Which orbitals give the best lower bound from a few operators: the π and unpaired electrons of the radical [NH]C1=[SiH]C1

The radical C₂H₄NSi (SMILES [NH]C1=[SiH]C1, with its heavy atoms numbered from the left). Bond lengths in Å: N–C2 1.24. We keep 3 electrons in 3 localized ROHF/6-31G* orbitals of the doublet, and freeze the other 34. Filled in the mean field: 1 = π(N–C2). Half filled: 2 = sp(Si). Empty: 3 = π*(N–C2).

Let a_p and b_p remove an up and a down electron from orbital p, and E_pq = a_p†a_q + b_p†b_q. Then H = Σ h_pq E_pq + ½ Σ (pq|rs) (E_pq E_rs − δ_qr E_ps) is defined by these rounded integrals, with h_pq = h_qp and (pq|rs) = (qp|rs) = (rs|pq). Any others are set to zero. That can drop small repulsion integrals, apart from their mean field, which we add to h. With that and the rounding, this H is only a model of the active space. Energies are in millihartree.
h11 = −1151, h22 = −747, h33 = −786, h12 = 11, h13 = −11, h23 = 31
(11|11) = 506, (11|22) = 195, (11|33) = 505, (22|22) = 398, (22|33) = 212, (33|33) = 545
(12|12) = 5, (13|13) = 148, (23|23) = 6
(11|12) = −24, (11|13) = 41, (11|23) = −23, (22|12) = 13, (22|13) = −29, (22|23) = 19, (33|12) = −20, (33|23) = −21
(12|13) = −15, (12|23) = 2, (13|23) = −11

E₀ is the lowest energy of this finite-basis H for 3 electrons with total spin 1/2. ⟨H⟩ is linear in the moments γ_pq = ⟨E_pq⟩ and Γ(pq|rs) = ⟨E_pq E_rs⟩ − δ_qr γ_ps, the spin-free one- and two-electron reduced density matrices (RDMs). As H is real, we can take the state to be real, with γ_pq = γ_qp and Γ(pq|rs) = Γ(rs|pq) = Γ(qp|sr). Minimizing ⟨H⟩ over all values of the moments that meet a chosen set of necessary conditions is a semidefinite program, and gives a lower bound (the variational 2-RDM method, or bootstrap).

Our operators are the excitations E_pq, the triplet excitations M_pq = √6 b_p†a_q, the singlet pairs S_pq = b_q a_p + b_p a_q, the triplet pairs T_pq = √6 a_q a_p, the hole pairs S† and T†, and c_p = √2 a_p and c†. The square roots only clear fractions. Averaging a state over all directions of its spin leaves γ and Γ unchanged, so we always do so, for trial states too. Then γ and Γ determine the averages of our operators' products. Normal ordering gives
⟨E_pq†E_rs⟩ = δ_pr γ_qs + Γ(qp|rs)
⟨M_pq†M_rs⟩ = 3δ_pr γ_qs − Γ(qp|rs) − 2Γ(qs|rp)
⟨S_pq†S_rs⟩ = Γ(pr|qs) + Γ(ps|qr)
⟨c_p†c_q⟩ = γ_pq
For holes, add 2δ_pq w_rs + 2δ_rs w_pq − δ_ps w_rq − δ_rq w_ps to each Γ(pq|rs), where w = δ − γ.

The N-representability conditions that we impose are:
- Sum rules, two for the number of electrons and one for the total spin: Σ γ_pp = 3, Σ_r Γ(pq|rr) = 2γ_pq and Σ Γ(pq|qp) = 0.
- Box bounds: 0 ≤ γ_pp ≤ 2, 0 ≤ Γ(pp|qq) ≤ 4, and any other γ is within ±1 and Γ within ±2.
- ⟨A†A⟩ ≥ 0 for each single operator A above.
- The square O†O has ⟨O†O⟩ ≥ 0 for every real combination O of the operators in a chosen basis, so that their moment matrix ⟨A†B⟩ is positive semidefinite. It has a block for each type of operator, and the constant 1 counts as type E. Complete blocks give the P (S, T), Q (S†, T†) and G (E, M) conditions.

This H is small enough to diagonalize, so we do that first. To make a trial state, we take the main kets of the exact lowest state, and optimize and round their amplitudes. This trial state, which we don't normalize, gives an upper bound. In its kets, pq creates the singlet pair a_p†b_q† + a_q†b_p†, pp creates a_p†b_p†, and a lone p creates a_p†.
ψ = 100|11 2⟩ − 18|33 2⟩ − 3|22 3⟩ − 2|33 1⟩ − |13 2⟩
Its energy is U ≈ −2185.383, and its correlation energy, counted from its first ket, is 27. The orbitals hold 1.94, 1.00 and 0.06 electrons. By the gap we mean U minus the lower bound, and by a gain or loss a rise or fall of the lower bound. We also solve with complete blocks beforehand, and use that bound and E₀ to judge our progress and decide when to stop.

We start with an empty basis. The bound is then −3398.

A complete block is the same condition in any orbitals, but a few operators are not, and nor are the box bounds. We add up to 15 operators in these orbitals, and then start again in atom-centred orbitals that span the same space. To set that budget, we made a first run in each set of orbitals, not shown here. Each could go past 15 operators while its gap was still large, but had to stop once it had 27 or more. They added 16 and 15 respectively. We took the smallest number, but at least 15. At each step we look for single operators or small groups that would rule out the current minimizer, and shortlist them, mainly by cheap estimates that use ψ. We try each candidate by solving again, and keep the one that raises the bound most per operator. Those that we show or work through are picked afterwards: the winner, and a sample that favours large gains and violations. Choices are made before rounding, and ties or very near ties are broken arbitrarily. Gains, losses and computed bounds follow from the rounded gaps, so a very small gain or loss shows as zero. Moments, matrix entries, weights and other diagnostics are each rounded from unrounded values, so they can disagree in the last digits, or show as zero when small. Numbers are computed in floating point unless they are called proved. Proved bounds are rounded outwards, and the windows between them come from the printed numbers, as do percentages. By the minimizer we mean the optimal moments, taken near their analytic centre if they aren't unique.

In tables, O combines the new operators, and perhaps some already in the basis, so that its square has a negative average at the minimizer.

Steps 1 and 2, showing only what we keep:
step | gap | add | O | ⟨O†O⟩ | in ψ | gain
1 | 1213 | M13, M31 | M13 − 0.6 M31 | −5.0 | 1.0 | 268
2 | 945 | M11 | M11 − M13 | −18 | 0.2 | 168

The dual solution is a certificate: it writes ⟨H⟩ as the bound plus nonnegative terms, such as weighted squares. A term's slack is its value in ψ, so the slacks add up to the gap and show where the bound, or ψ, falls short. In a tight certificate, an operator's square can therefore have a large weight only if the operator nearly annihilates ψ. A certificate's split into squares isn't unique, so squares that we quote in different places can come from different splits.

Step 3. The gap is 777. We try 22 candidates, and show 7.
(a) The minimizer has Γ(12|13) = 2 (0.03 in ψ; coefficient −30 in ⟨H⟩, counting every term with this moment) and Γ(12|33) = 2 (0.01 in ψ; coefficient −40 in ⟨H⟩). For A = M13, B = M23 and C = M21,
⟨A†A⟩ = 3γ33 − 2Γ(11|33) − Γ(13|31) = 0.49
⟨A†B⟩ = −2Γ(12|33) − Γ(13|32) = −6, ⟨B†B⟩ = 3γ33 − 2Γ(22|33) − Γ(23|32) = 0.24
⟨A†C⟩ = −3Γ(12|13) = −6, ⟨B†C⟩ = 3γ13 − Γ(12|23) − 2Γ(13|22) = −2.84, ⟨C†C⟩ = 3γ11 − 2Γ(11|22) − Γ(12|21) = 2.27
So O = A + 0.9B + 0.7C has ⟨O†O⟩ = −21, against 1.5 in ψ.
Adding M21 and M23 would constrain Γ(12|31), Γ(12|13), Γ(11|12), Γ(13|32) and 4 more, whose box-bound terms have slack 60 + 59 + 49 + 44 + 106 = 318. They gain 403, and separately they gain 124 and 196.
(b) The minimizer has Γ(12|22) = −2 (0.00 in ψ; coefficient 26 in ⟨H⟩) and Γ(22|23) = −2 (−0.01 in ψ; coefficient 38 in ⟨H⟩). For A = S22†, B = S12† and C = S23†,
⟨A†A⟩ = 4 − 4γ22 + 2Γ(22|22) = 0
⟨A†B⟩ = −2γ12 + 2Γ(12|22) = −6, ⟨B†B⟩ = 2 − γ11 − γ22 + Γ(11|22) + Γ(12|21) = 0.49
⟨A†C⟩ = −2γ23 + 2Γ(22|23) = −6, ⟨B†C⟩ = −γ13 + Γ(12|23) + Γ(13|22) = 0.20, ⟨C†C⟩ = 2 − γ22 − γ33 + Γ(22|33) + Γ(23|32) = 1
So O = A + 0.7B + 0.6C has ⟨O†O⟩ = −15, against 0.4 in ψ.
Adding S12†, S22† and S23† would constrain Γ(22|23), Γ(12|22), γ12, γ23 and Γ(12|23), whose box-bound terms have slack 146 + 99 + 25 + 9 + 8 = 287. They gain 310.
Gains from other candidates: E12, E13 and E33 → 234; M21, M22 and M23 → 543; M23 → 196; S22 and S23 → 157; T12†, T13† and T23† → 90.
We keep M21 and M23.

Step 4. The gap is 374. We try 22 candidates, and show 7.
The off-diagonal moments that lower the minimizer's energy most, relative to ψ, are Γ(23|33) = 2 (−0.01 in ψ; coefficient −42 in ⟨H⟩), Γ(13|22) = 1.31 (−0.02 in ψ; coefficient −58 in ⟨H⟩), Γ(22|23) = −2 (−0.01 in ψ; coefficient 38 in ⟨H⟩) and Γ(12|22) = −2 (0.00 in ψ; coefficient 26 in ⟨H⟩).
add | O | ⟨O†O⟩ | in ψ | gain
E12, E21, E22 | E12 + E21 + E22 | −12 | 2.0 | 61
E22, E32 | E22 + E32 | −2.0 | 2.0 | 69
M12 | M12 − M23 | −12 | 0.2 | 79
M22 | M23 − 0.8 M22 | −6.0 | 2.0 | 140
S12, S22, S23 | S22 + 0.8 S23 + 0.7 S12 | −12 | 0.5 | 205
S13, S22, S33 | S22 + 0.9 S13 + 0.9 S33 | −18 | 0.1 | 37
S12†, S22† | S22† + 0.9 S12† | −3.4 | 0.01 | 38
We keep M22, which flips the spin in sp(Si).

Step 5. The gap is 234.3. We try 22 candidates, and show 9.
(a) The minimizer has Γ(13|32) = 2 (0.00 in ψ; coefficient −22 in ⟨H⟩), Γ(13|22) = 1.45 (−0.02 in ψ; coefficient −58 in ⟨H⟩), Γ(22|23) = −1.03 (−0.01 in ψ; coefficient 38 in ⟨H⟩), γ22 = 1, γ23 = −1, γ33 = 0.16, Γ(13|31) = −0.08, Γ(22|22) = 0 and Γ(23|32) = 0. For O = E23 − 0.9 E13 + 0.8 E22,
⟨O†O⟩ = [γ33 + Γ(23|32)] + 0.81[γ33 + Γ(13|31)] + 0.64[γ22 + Γ(22|22)] − 1.8Γ(13|32) + 1.6[γ23 + Γ(22|23)] − 1.44Γ(13|22) = 0.16 + 0.06 + 0.64 − 3.60 − 3.25 − 2.09 = −8.08, against 0.74 in ψ.
Adding E13, E22 and E23 would constrain γ23 and Γ(13|32), whose box-bound terms have slack 58 + 10 = 68. They gain 99.6.
(b) The minimizer has γ12 = −1 (0.00 in ψ; coefficient 22 in ⟨H⟩), Γ(11|12) = 0.34 (0.00 in ψ; coefficient −48 in ⟨H⟩), γ11 = 1.84, Γ(11|11) = 1.68, Γ(11|22) = 1.92 and Γ(12|21) = −0.84. For O = S11† − S12†,
⟨O†O⟩ = [4 − 4γ11 + 2Γ(11|11)] + [2 − γ11 − γ22 + Γ(11|22) + Γ(12|21)] − 2[2Γ(11|12) − 2γ12] = 0.00 + 0.24 − 5.36 = −5.12, against 0.17 in ψ.
Adding S11† and S12† would constrain γ12, whose box-bound term has slack 42. They gain 61.8.
(c) The minimizer has Γ(23|23) = −2 (0.00 in ψ; coefficient 6 in ⟨H⟩) and Γ(22|33) = 0.08. For O = M23 − 0.8 M32,
⟨O†O⟩ = [3γ33 − 2Γ(22|33) − Γ(23|32)] + 0.64[3γ22 − 2Γ(22|33) − Γ(23|32)] + 4.8Γ(23|23) = 0.32 + 1.82 − 9.60 = −7.46, against 2.0 in ψ.
Adding M32 would constrain γ12, Γ(11|23), Γ(23|23), Γ(13|32) and Γ(12|32), whose box-bound terms have slack 42 + 27 + 12 + 10 + 8 = 99. It gains 58.5.
Gains from other candidates: the constant and E23 → 31.9; E22 and E23 → 45.3; M12 → 88.4; S13 and S23 → 44.7; S13† and S22† → 8.0; T13 and T23 → 37.5.
We keep M12, which moves an electron from sp(Si) to π(N–C2) and flips its spin. Since M12 puts an electron into the nearly full π(N–C2), it nearly annihilates ψ, and its square averages to only 0.10 there. The new certificate has M12 in the square of M12 + 0.15 M11 − 0.08 M31 − 0.012 M21 + …, with weight 67, and its cross terms with M12 supply all of the coefficient 5 of Γ(12|12) in ⟨H⟩.

Step 6. The gap is 145.9. We try 22 candidates, and show 9.
Terms with most slack, taking at most one from each block: 52(1 + γ23) has 52; the square of M23 + 0.77 M13 + 0.32 M21 − 0.29 M22 + … with weight 55 has 33.
(a) The minimizer has Γ(22|23) = −1.07 (−0.01 in ψ; coefficient 38 in ⟨H⟩), γ23 = −1 (−0.01 in ψ; coefficient 62 in ⟨H⟩), γ22 = 1, γ33 = 0.16, Γ(22|22) = 0 and Γ(23|32) = 0.08. For O = E23 + 0.8 E22,
⟨O†O⟩ = [γ33 + Γ(23|32)] + 0.64[γ22 + Γ(22|22)] + 1.6[γ23 + Γ(22|23)] = 0.24 + 0.64 − 3.31 = −2.43, against 0.66 in ψ.
Adding E22 and E23 would constrain γ23, whose box-bound term has slack 52. They gain 58.7.
(b) The minimizer has Γ(13|33) = −1.23 (0.00 in ψ; coefficient 0 in ⟨H⟩), Γ(11|33) = 0.08, Γ(13|31) = −0.08 and Γ(33|33) = 0.16. For O = M33 − 0.9 M13,
⟨O†O⟩ = [3γ33 − 3Γ(33|33)] + 0.81[3γ33 − 2Γ(11|33) − Γ(13|31)] + 5.4Γ(13|33) = 0.00 + 0.32 − 6.64 = −6.32, against 0.18 in ψ.
Adding M33 gains 87.4.
Gains from other candidates: M32 → 59.0; S13, S22 and S33 → 36.5; S22 and S23 → 77.9; S22 and S33 → 11.9; S23 and S33 → 48.6; S23† and S33† → 41.0; c2 and c3 → 33.6.
We keep M33, which flips the spin in π*(N–C2). The new certificate has M33 in the square of M23 − 0.75 M13 + 0.71 M33 + 0.38 M31 + …, with weight 18.

Step 7. The gap is 58.5. We try 22 candidates, and show 12.
Terms with most slack: the square of M23 + 0.37 M21 + 0.25 M11 + 0.17 M31 + … with weight 32 has 21; 6.0(2 + Γ(23|23)) has 12.
(a) The minimizer has Γ(23|23) = −2 (0.00 in ψ; coefficient 6 in ⟨H⟩), γ22 = 1, γ33 = 0.44, Γ(22|33) = 0.33 and Γ(23|32) = 0.29. For O = M23 − 0.9 M32,
⟨O†O⟩ = [3γ33 − 2Γ(22|33) − Γ(23|32)] + 0.81[3γ22 − 2Γ(22|33) − Γ(23|32)] + 5.4Γ(23|23) = 0.37 + 1.66 − 10.80 = −8.77, against 2.4 in ψ.
Adding M32 gains 27.9.
(b) The minimizer has Γ(22|22) = 0 and Γ(33|33) = 0.20. For O = S22† + 0.7 S33†,
⟨O†O⟩ = [4 − 4γ22 + 2Γ(22|22)] + 0.49[4 − 4γ33 + 2Γ(33|33)] + 2.8Γ(23|23) = 0.00 + 1.29 − 5.60 = −4.31, against 1.9 in ψ.
Adding S22† and S33† gains 11.8.
(c) For O = S22 + S33,
⟨O†O⟩ = 2Γ(22|22) + 2Γ(33|33) + 4Γ(23|23) = 0.00 + 0.40 − 8.00 = −7.60, against 0.13 in ψ.
Adding S22 and S33 gains 11.9.
Gains from other candidates: E22, E23 and E32 → 12.0; E23 and E32 → 6.0; S12 and S33 → 1.1; S13 and S33 → 5.7; S22 and S23 → 14.2; S11† and S33† → 11.6; S12† and S22† → 19.8; S13† and S33† → 4.2; T12 and T23 → 2.6.
We keep M32, which moves an electron from sp(Si) to π*(N–C2) and flips its spin.

Steps 8 to 12, showing only what we keep:
step | gap | add | O | ⟨O†O⟩ | in ψ | gain
8 | 30.6 | S11†, S13† | S11† + S13† | −0.80 | 0.12 | 12.8
9 | 17.75 | S33† | S11† + S13† + 0.4 S33† | −0.31 | 0.21 | 4.43
10 | 13.32 | S22† | S22† + 0.7 S11† | −0.35 | 0.065 | 3.01
11 | 10.31 | S12† | S22† + 0.6 S12† | −0.14 | 0.005 | 4.25
12 | 6.06 | S23† | S11† + 0.2 S33† − 0.16 S23† | −0.017 | 0.011 | 0.79

With 15 operators added, the bound is −2190.65 and the gap is 5.27.

The sum-of-squares certificate for the conditions that we chose, rounded to rational numbers and verified in exact arithmetic, proves E₀ ≥ −2190.66. These are some of its main squares:
weight | operator | slack
191 | S13† + 0.29 S11† − 0.15 S12† + 0.05 S33† + … | 0.01
98 | M13 − 0.21 M31 + 0.17 M11 + 0.11 M12 + … | 0.9
17 | S11† + 0.22 S33† − 0.12 S23† − 0.03 S12† | 0.2
Since S13† puts an electron into the nearly full π(N–C2), it nearly annihilates ψ, and its square averages to only 0.0013 there.
To see why M13 and M31 go together, note that M13|33 2⟩ = −M31|11 2⟩. These kets have amplitudes −18 and 100 in ψ, so they cancel in M13 − 0.18 M31. Its square averages to 0.0038 in ψ, against 0.19 for M13 alone.
Note that S11†|33 2⟩ = S33†|11 2⟩. These kets have amplitudes −18 and 100 in ψ, so they cancel in S11† + 0.18 S33†. Its square averages to 0.0035 in ψ, against 0.13 for S11† alone.

With the trial state, we have proved −2190.66 ≤ E₀ ≤ −2185.38, a window of 5.28, or 20% of ψ's correlation energy. Our earlier diagonalization gave E₀ ≈ −2185.43, so the lower bound is off by 5.23 and the upper by 0.05.

Now take atom-centred orbitals. In terms of the first set of orbitals χ, they are:
1 = p(N) ≈ 0.75χ1 − 0.10χ2 + 0.65χ3
2 = p(C2) ≈ 0.65χ1 − 0.76χ3
3 = sp(Si) ≈ 0.08χ1 + 0.99χ2 + 0.07χ3
The integrals are rounded afresh, so E₀ may change a little:
h11 = −1010, h22 = −931, h33 = −744, h12 = −176, h13 = 2, h23 = −35
(11|11) = 714, (11|22) = 366, (11|33) = 166, (22|22) = 628, (22|33) = 233, (33|33) = 402
(12|12) = 7, (23|23) = 3
(11|12) = −14, (11|13) = 5, (22|12) = −12, (22|13) = 2, (33|12) = −4, (33|23) = −6

As before, we first diagonalize H, solve with complete blocks, and make a trial state:
ψ = 50|12 3⟩ + 41|11 3⟩ + 28|22 3⟩ − 5|33 1⟩ + 4|11 2⟩ − 4|22 1⟩ − 3|33 2⟩
Its energy is U ≈ −2187.005, and its correlation energy, counted from the determinant of its most occupied natural orbitals, is 27. The orbitals hold 1.12, 0.88 and 1.00 electrons.

With the same starting basis, the bound is −2513.

Step 1. The gap is 326. We try 22 candidates, and show 9.
Terms with most slack: 70(1 − γ23) has 64; 380(1 − γ12) has 30.
Off the diagonal, the energy is lowered most by γ23 = 1 (0.09 in ψ; coefficient −70 in ⟨H⟩), Γ(11|12) = 2 (0.55 in ψ; coefficient −28 in ⟨H⟩), Γ(12|22) = 2 (0.37 in ψ; coefficient −24 in ⟨H⟩) and γ12 = 1 (0.92 in ψ; coefficient −352 in ⟨H⟩).
add | O | ⟨O†O⟩ | in ψ | gain
E11, E12 | E12 − 0.8 E11 | −4.2 | 0.20 | 43
E21, E22 | E21 − 0.8 E22 | −4.2 | 0.41 | 36
M11, M21 | M21 + 0.9 M11 | −6.4 | 0.03 | 24
M23, M31, M33 | M31 + M33 + 0.6 M23 | −22 | 4.9 | 29
M31, M32 | M31 − 0.9 M32 | −12 | 0.3 | 37
M31, M33 | M31 + 0.8 M33 | −12 | 3.4 | 12
S11, S12, S22 | S11 − S12 + S22 | −24 | 0.2 | 86
S11†, S22† | S11† + S22† | −8.0 | 2.5 | 14
S13†, S33† | S33† − 0.8 S13† | −8.3 | 0.16 | 12
We keep S11, S12 and S22. The operator S12 − 0.9 S11 takes an electron from the antibonding combination of p(C2) and p(N), φ2 − 0.9φ1 (where φ_p is orbital p), which holds only 0.07 electrons. So its square averages to only 0.095 in ψ, against 1.3 for S12 alone. The new certificate has S12 in the square of S11 + 0.82 S22 − 0.4 S12, with weight 14, and its cross terms with S12 supply −22 of the coefficient −28 of Γ(11|12) in ⟨H⟩.

Step 2. The gap is 240.0. We try 22 candidates, and show 12.
Terms with most slack: 70(1 − γ23) has 64; 363(1 − γ12) has 29; the square of S11† with weight 57 has 24.
(a) The minimizer has Γ(23|23) = −2 (0.01 in ψ; coefficient 3 in ⟨H⟩), Γ(22|22) = 0 and Γ(33|33) = 0. For O = S22 + S33,
⟨O†O⟩ = 2Γ(22|22) + 2Γ(33|33) + 4Γ(23|23) = 0.00 + 0.00 − 8.00 = −8.00, against 0.46 in ψ.
Adding S33 would constrain Γ(23|23), whose box-bound term has slack 6. It gains 6.0.
(b) The minimizer has Γ(11|12) = 0 (0.55 in ψ; coefficient −28 in ⟨H⟩), Γ(12|21) = −1 (0.66 in ψ; coefficient 7 in ⟨H⟩), Γ(11|11) = 0 (0.45 in ψ), γ11 = 1, γ12 = 1, γ22 = 1 and Γ(11|22) = 1. For O = S11† + S12†,
⟨O†O⟩ = [4 − 4γ11 + 2Γ(11|11)] + [2 − γ11 − γ22 + Γ(11|22) + Γ(12|21)] + 2[2Γ(11|12) − 2γ12] = 0.00 + 0.00 − 4.00 = −4.00, against 0.26 in ψ.
Adding S11† and S12† would constrain γ12, whose box-bound term has slack 29. They gain 60.5.
(c) The minimizer has Γ(23|33) = 2 (0.04 in ψ; coefficient −12 in ⟨H⟩), γ23 = 1 (0.09 in ψ; coefficient −70 in ⟨H⟩), γ33 = 1 and Γ(23|32) = 0. For O = E32 − E33,
⟨O†O⟩ = [γ22 + Γ(23|32)] + [γ33 + Γ(33|33)] − 2[γ23 + Γ(23|33)] = 1.00 + 1.00 − 6.00 = −4.00, against 1.2 in ψ.
Adding E32 and E33 would constrain γ23 and Γ(23|33), whose box-bound terms have slack 64 + 23 = 87. They gain 22.0.
Gains from other candidates: E11 and E13 → 12.7; E23 and E33 → 10.0; M11 and M31 → 17.2; M13, M31 and M33 → 12.3; M31 and M33 → 11.6; S13 → 19.7; S13, S23 and S33 → 49.5; S23† and S33† → 11.9; c1, c2 and c3 → 24.0.
We keep S11† and S12†. Note that S11†|22 3⟩ = −S12†|12 3⟩. These kets have amplitudes 28 and 50 in ψ, so they cancel in S11† + 0.56 S12†. Its square averages to 0.0017 in ψ, against 0.42 for S11† alone. The new certificate has S12† in the square of S11† + 0.59 S12†, with weight 57, and its cross terms with S12† supply −135 of the coefficient −352 of γ12 in ⟨H⟩.

Step 3. The gap is 179.5. We try 22 candidates, and show 6.
Terms with most slack: 70(1 − γ23) has 64; the square of S22 + 0.48 S11 − 0.33 S12 with weight 53 has 28; 12(2 − Γ(23|33)) has 23.
Off the diagonal, the energy is lowered most by γ23 = 1 (0.09 in ψ; coefficient −70 in ⟨H⟩), γ12 = 1 (0.92 in ψ; coefficient −352 in ⟨H⟩), Γ(23|33) = 2 (0.04 in ψ; coefficient −12 in ⟨H⟩) and Γ(11|13) = −2 (0.00 in ψ; coefficient 10 in ⟨H⟩).
add | O | ⟨O†O⟩ | in ψ | gain
M31, M33 | M31 + 0.9 M33 | −12 | 3.9 | 9.4
S13 | S11 + S13 | −6.6 | 1.5 | 16.5
S33 | S22 + S33 | −8.0 | 0.46 | 6.0
S13† | S11† + 0.9 S13† | −2.3 | 0.76 | 6.5
S22† | S22† + 0.7 S12† | −1.9 | 0.03 | 49.9
c1, c2, c3 | c1 − c2 + c3 | −3.0 | 1.0 | 24.0
We keep S22†, which puts a singlet pair into p(C2). The operator S22† + 1.1 S12† puts an electron into the bonding combination of p(C2) and p(N), φ2 + 1.1φ1, which already holds 1.93 electrons. So its square averages to only 0.11 in ψ, against 0.91 for S22† alone. The new certificate has S22† in the square of S22† + 0.9 S12† + 0.14 S11†, with weight 39, and its cross terms with S22† supply −142 of the coefficient −352 of γ12 in ⟨H⟩.

Step 4. The gap is 129.6. We try 22 candidates, and show 10.
Terms with most slack: 70(1 − γ23) has 64; 12(2 − Γ(23|33)) has 23; 7.8(2 + Γ(11|13)) has 16.
(a) The minimizer has γ23 = 1 (0.09 in ψ; coefficient −70 in ⟨H⟩), γ13 = −1 (0.01 in ψ; coefficient 4 in ⟨H⟩), γ11 = 1.12, γ12 = 0.93, γ22 = 0.88 and γ33 = 1. For O = c2 − c3 − 0.9 c1,
⟨O†O⟩ = γ22 + γ33 + 0.81γ11 − 2γ23 − 1.8γ12 + 1.8γ13 = 0.88 + 1.00 + 0.91 − 2.00 − 1.67 − 1.80 = −2.68, against 1.0 in ψ.
Adding c1, c2 and c3 would constrain γ23 and γ13, whose box-bound terms have slack 64 + 8 = 72. They gain 26.8.
(b) The minimizer has Γ(11|13) = −2 (0.00 in ψ; coefficient 10 in ⟨H⟩), Γ(11|11) = 0.45, Γ(11|33) = 1.12 and Γ(13|31) = −0.12. For O = S11 + S13,
⟨O†O⟩ = 2Γ(11|11) + [Γ(11|33) + Γ(13|31)] + 4Γ(11|13) = 0.90 + 1.00 − 8.00 = −6.10, against 1.5 in ψ.
Adding S13 would constrain Γ(11|13), whose box-bound term has slack 16. It gains 15.2.
Gains from other candidates: the constant and E32 → 6.3; E11, E13 and E33 → 21.9; E32 and E33 → 27.4; M23 and M33 → 13.9; S23 and S33 → 30.0; S33 → 6.0; S13† → 6.9; S33† → 6.0.
We keep S13, which takes a singlet pair from p(N) and sp(Si). The new certificate has S13 in the square of S11 + 0.96 S13, with weight 2.6, and its cross terms with S13 supply all of the coefficient 10 of Γ(11|13) in ⟨H⟩.

Step 5. The gap is 114.4. We try 22 candidates, and show 10.
Slack in each block or other part of the certificate, leaving out any that rounds to zero: box bounds 105, single operators 4, S 4, S† 1.
(a) The minimizer has γ23 = 1 (0.09 in ψ; coefficient −70 in ⟨H⟩) and Γ(12|31) = −0.74 (−0.04 in ψ; coefficient 0 in ⟨H⟩). For A = S13† and B = S12†,
⟨A†A⟩ = 2 − γ11 − γ33 + Γ(11|33) + Γ(13|31) = 0.87
⟨A†B⟩ = −γ23 + Γ(11|23) + Γ(12|31) = −2.15, ⟨B†B⟩ = 2 − γ11 − γ22 + Γ(11|22) + Γ(12|21) = 1.32
So O = A + 0.9B has ⟨O†O⟩ = −1.9, against 1.5 in ψ.
Adding S13† would constrain γ23 and γ13, whose box-bound terms have slack 64 + 4 = 68. It gains 11.4.
(b) The minimizer has Γ(23|23) = −2 (0.01 in ψ; coefficient 3 in ⟨H⟩), Γ(22|22) = 0.21 and Γ(33|33) = 0. For O = S33 + 0.9 S22,
⟨O†O⟩ = 2Γ(33|33) + 1.62Γ(22|22) + 3.6Γ(23|23) = 0.00 + 0.34 − 7.20 = −6.86, against 0.38 in ψ.
Adding S33 would constrain Γ(23|23), whose box-bound term has slack 6. It gains 7.9.
(c) The minimizer has Γ(23|33) = 2 (0.04 in ψ; coefficient −12 in ⟨H⟩), Γ(22|33) = 0.87 and Γ(23|32) = −0.87. For O = S23 − S33,
⟨O†O⟩ = [Γ(22|33) + Γ(23|32)] + 2Γ(33|33) − 4Γ(23|33) = 0.00 + 0.00 − 8.00 = −8.00, against 0.28 in ψ.
Adding S23 and S33 would constrain Γ(23|33), Γ(13|22) and Γ(23|23), whose box-bound terms have slack 23 + 8 + 6 = 37. They gain 34.7, and separately they gain 0.0 and 7.9.
Gains from other candidates: the constant and E23 → 5.7; E13 and E22 → 4.1; E23 and E32 → 6.0; E23, E32 and E33 → 35.5; E32 and E33 → 30.2; S33† → 6.0; c1, c2 and c3 → 21.0.
We keep S23 and S33.

Step 6. The gap is 79.7. We try 22 candidates, and show 9.
Slack by part: box bounds 76, single operators 2, S 2.
Off the diagonal, the energy is lowered most by γ23 = 1 (0.09 in ψ; coefficient −70 in ⟨H⟩), Γ(13|22) = −2 (−0.04 in ψ; coefficient 4 in ⟨H⟩) and γ13 = −1 (0.01 in ψ; coefficient 4 in ⟨H⟩).
add | O | ⟨O†O⟩ | in ψ | gain
E11, E23, E32 | E11 − 0.9 E23 − 0.9 E32 | −5.5 | 2.0 | 31.7
E32, E33 | E32 − 0.6 E33 | −0.84 | 0.64 | 4.5
M31, M32, M33 | M31 − 0.9 M32 + 0.9 M33 | −8.5 | 2.2 | 36.6
S13† | S11† − 0.9 S13† | −2.4 | 0.79 | 14.2
S23† | S23† + 0.8 S22† | −2.5 | 1.0 | 47.1
S23†, S33† | S23† + S33† | −3.9 | 0.38 | 55.3
T12, T13 | T12 − 0.9 T13 | −6.2 | 1.1 | 54.0
T12, T13, T23 | T12 − 0.6 T13 − 0.5 T23 | −6.8 | 1.5 | 64.1
c1, c2, c3 | c2 − c3 − 0.9 c1 | −2.7 | 1.0 | 26.7
We keep S23†, which puts a singlet pair into p(C2) and sp(Si). The new certificate has S23† in the square of S22† − 0.8 S11† + 0.52 S23† + 0.2 S12†, with weight 34, and its cross terms with S23† supply all of the coefficient −70 of γ23 in ⟨H⟩.

Steps 7 to 10, showing only what we keep:
step | gap | add | O | ⟨O†O⟩ | in ψ | gain
7 | 32.6 | S13† | S13† − 0.9 S11† | −2.5 | 0.80 | 24.8
8 | 7.77 | S33† | S33† + 0.6 S23† | −0.49 | 0.10 | 3.76
9 | 4.01 | T12, T13 | T12 − 0.1 T13 | −0.035 | 0.0005 | 3.43
10 | 0.575 | T23 | T12 − 0.1 T23 | −0.0057 | 0.0010 | 0.181

With 15 operators added, the bound is −2187.399 and the gap is 0.394.

The sum-of-squares certificate for the conditions that we chose, rounded to rational numbers and verified in exact arithmetic, proves E₀ ≥ −2187.399. These are some of its main squares:
weight | operator | slack
117 | S11† + 0.43 S12† − 0.17 S22† + 0.15 S33† + … | 0.011
71 | S12 − 0.77 S11 − 0.64 S22 − 0.07 S13 + … | 0.011
62 | S22† + 0.82 S12† − 0.23 S33† − 0.07 S13† + … | 0.126

With the trial state, we have proved −2187.399 ≤ E₀ ≤ −2187.004, a window of 0.395, or 1.5% of ψ's correlation energy. Our earlier diagonalization gave E₀ ≈ −2187.060, so the lower bound is off by 0.339 and the upper by 0.056.

Each set of orbitals has its own trial state, and complete blocks would leave them gaps of 0.061 and 0.066. So to compare them, we give how far each gap is above that:
operators added, at most | localized orbitals | atom-centred orbitals
0 | 1213 | 326
3 | 777 | 239.9
6 | 234.2 | 129.5
9 | 30.5 | 79.6
12 | 13.26 | 3.94
15 | 5.21 | 0.328